13 repelling beads joined by 26 springs into a circulant graph

Classical beads a to m move in a plane. Each of the springs ab, ad, ai, al, bc, be, bm, cd, cg, ci, de, dh, ef, el, fg, fk, fm, gh, gj, hi, hk, ij, jk, jm, kl, lm has the energy r²/2, and each of the 78 pairs of beads adds 1/r², r being their distance. Springs can cross. Enclose the lowest energy E₀.

Bounds are rounded outwards (lower ones down, upper ones up), the best c down, and energies in other dimensions up. Unless stated otherwise, gaps come from the printed bounds.

For any w > 0, 1/r² ≥ m(w) − wr²/2 with m = √(2w), and equality at w = 2/r⁴. Giving each pair a weight w leaves Σ m(w) plus a quadratic form in the positions, with the matrix Ω = L − L(w), where L is the springs' graph Laplacian and L(w) that of the weights. So Ω ⪰ 0 proves E₀ ≥ Σ m(w).

Equal weights. The degrees are 4, 4, 4, 4, 4, 4, 4, 4, 4, 4, 4, 4, 4, and det(λ − L) = λ(λ⁶ − 26λ⁵ + 273λ⁴ − 1482λ³ + 4381λ² − 6669λ + 4069)². Its lowest nonzero root, 1.988, must cover the eigenvalue 13w of L(w), so w = 0.1529 (rounded down) and E₀ ≥ 43.13.

Paths. There are 26, 39, 13 pairs at graph distances D = 1, 2, 3. Try w = c/D⁴. By Cauchy–Schwarz a pair's r² is at most D times the sum of r² along a shortest path, so it loads each spring there by c/D³, shared equally among such paths. The loads, divided by c, are
ai al bc bm cg de dh ef fg hk ij jm kl: 1 + (11/3)/8 + (3/2)/27 = 1.5139
ab ad be cd ci el fk fm gh gj hi jk lm: 1 + (7/3)/8 + (3/2)/27 = 1.3472
Loads up to 1 keep Ω ⪰ 0, so c ≈ 0.661. The unrounded c gives m ≈ 1.14939, 0.28735, 0.12771 and E₀ ≥ 42.75. Testing Ω directly allows c = 0.7949, for 46.89.

Free weights. E is convex in the Gram matrix of the beads, so its minimum in 12 dimensions is easy to find, and its unrounded distances give the best w, here rounded down.
pairs | D | r | w | m | r in 2D
ab ad be cd ci el fk fm gh gj hi jk lm | 1 | 1.363 | 0.58 | 1.07703 | 0.89–1.29
ai al bc bm cg de dh ef fg hk ij jm kl | 1 | 1.441 | 0.464 | 0.96333 | 1.61–2.07
ac ae bd bl ch di em fj fl gi gk hj km | 2 | 1.739 | 0.218 | 0.66030 | 1.08–2.26
ah am bf bi ce cj dg dl ek fh gm ik jl | 2 | 2.008 | 0.123 | 0.49598 | 1.12–2.93
aj ak bg bj cf cm df dk eg eh hl il im | 2 | 2.205 | 0.0846 | 0.41134 | 2.31–3.40
af ag bh bk ck cl dj dm ei ej fi gl hm | 3 | 2.488 | 0.0521 | 0.32280 | 1.51–3.48
Ω has the diagonal 0.957, 0.957, 0.957, 0.957, 0.957, 0.957, 0.957, 0.957, 0.957, 0.957, 0.957, 0.957, 0.957, and exact elimination finds only the positive pivots 0.957, 0.772, 0.656, 0.629, 0.388, 0.564, 0.213, 0.144, 0.02, 0.02, 0.006, 0.007. So E₀ ≥ 51.10. Weights of 14 digits (0.01 s) give 51.12, and with the best of 150 descents in 2D,
51.12 ≤ E₀ ≤ 61.43.

Relative to the upper bound, the gap is 30% with equal weights, 30% with paths, 24% with the best c and 17% with free weights. The relaxed optimum spans 4 dimensions (numerically), with Σx² = 7.17, 7.17, 3.85, 3.85 along its principal axes. The trial has Σx² = 14.3, 14.1. Of the gap, from unrounded values, 6.2% is the quadratic form Ω, and the tangents lose 93.8%, led by the rows of ab (22.6%), ai (20.0%) and ah (19.4%). The best energies found in 1D (114.18) and in 3D (54.79) obey the same bound.